An electron in an orthorhombic nanocrystal with 18 facets

In nm, the crystal is cut out by x ≤ 4, x + y ≤ 7, y + z ≤ 5 and x + y + z ≤ 8, with their images under all sign changes. Bound the lowest eigenvalue λ of the continuum −∇² with hard walls, and the confinement energy 38.1λ/m meV for an effective mass of m = 0.04 electron masses.

Bounds are rounded outwards (lower ones down, upper ones up). Gaps, percentages and energies in meV come from the printed bounds.

facet | copies | corners | area | distance from (0, 0, 0) | copies×area/distance
x = 4 | 2 | (4, −3, −1), (4, 0, −4), (4, 3, −1), (4, 3, 1), (4, 0, 4), (4, −3, 1) | 30 | 4 | 15
x + y = 7 | 4 | (4, 3, −1), (3, 4, −1), (2, 5, 0), (3, 4, 1), (4, 3, 1) | 3√2 | 7√2/2 | 24/7
y + z = 5 | 4 | (−2, 5, 0), (−3, 4, 1), (−3, 0, 5), (3, 0, 5), (3, 4, 1), (2, 5, 0) | 29√2 | 5√2/2 | 232/5
x + y + z = 8 | 8 | (4, 3, 1), (3, 4, 1), (3, 0, 5), (4, 0, 4) | 7√3/2 | 8√3/3 | 21/2

The volume is 80 + 28 + 580/3 + 224/3 = 376, and a ball of that volume has a lower level (Faber–Krahn), so λ ≥ 0.4923. A trial state that is constant on scaled copies of the surface gives λ ≤ π²Σ(area/distance)/(3×volume) ≈ π²×75.3286/(3×376.000), at most 0.6591.

The section at height z or −z has the area S = 72 − 8z − 2z² for 0 ≤ z ≤ 1, 78 − 16z for 1 ≤ z ≤ 4 and 110 − 32z + 2z² for 4 ≤ z ≤ 5. By Faber–Krahn in the plane it costs at least V = (2.4048255…)²π/S, so the lowest level of −f″ + Vf is a lower bound. With each slab's least V, integrate −f″ + Vf = 0.448f downwards from f(5) = 0:

down to z | largest S | V ≥ | −f′/f
4.75 | 3.125 | 5.81 | 4.44
4.5 | 6.500 | 2.79 | 2.43
4.25 | 10.13 | 1.79 | 1.73
4 | 14.00 | 1.29 | 1.36
3.75 | 18.00 | 1.00 | 1.12
3.5 | 22.00 | 0.825 | 0.950
3.25 | 26.00 | 0.698 | 0.818
3 | 30.00 | 0.605 | 0.712
2.75 | 34.00 | 0.534 | 0.623
2.5 | 38.00 | 0.478 | 0.546
2.25 | 42.00 | 0.432 | 0.477
2 | 46.00 | 0.394 | 0.414
1.75 | 50.00 | 0.363 | 0.356
1.5 | 54.00 | 0.336 | 0.301
1.25 | 58.00 | 0.313 | 0.248
1 | 62.00 | 0.293 | 0.197
0.75 | 64.88 | 0.280 | 0.148
0.5 | 67.50 | 0.269 | 0.099
0.25 | 69.875 | 0.260 | 0.051
0 | 72.00 | 0.252 | 0.0013

With no node and f still growing at the middle, λ ≥ 0.448. Among states even under x → −x, y → −y and z → −z, Liu's Crouzeix–Raviart bound (10472 faces) puts the first two levels above 0.523 and 1.49. Given the second, Lehmann–Goerisch turns each Ritz upper bound into a lower one, here with polynomials on 84 tetrahedra:

degree | functions | lower | upper | gap/upper | time
2 | 112 | 0.5488 | 0.5571 | 1.5% | 20 ms
3 | 375 | 0.55171 | 0.55198 | 0.049% | 50 ms
4 | 888 | 0.551799 | 0.551847 | 0.0087% | 0.1 s
6 | 3000 | 0.5518181 | 0.5518241 | 0.0011% | 0.7 s

With 0.5518181 ≤ λ ≤ 0.5518241, the energy is 525.606 to 525.613 meV, of which Faber–Krahn proves 89% and the slices 81%. The lowest level that is odd under x → −x lies in [1.02174, 1.02199], by the same method, so it is 447.59 to 447.84 meV higher. The lowest level that is odd under y → −y lies in [1.15013, 1.15039], by the same method, so it is 569.88 to 570.14 meV higher. The lowest level that is odd under z → −z lies in [1.14611, 1.14632], by the same method, so it is 566.05 to 566.27 meV higher.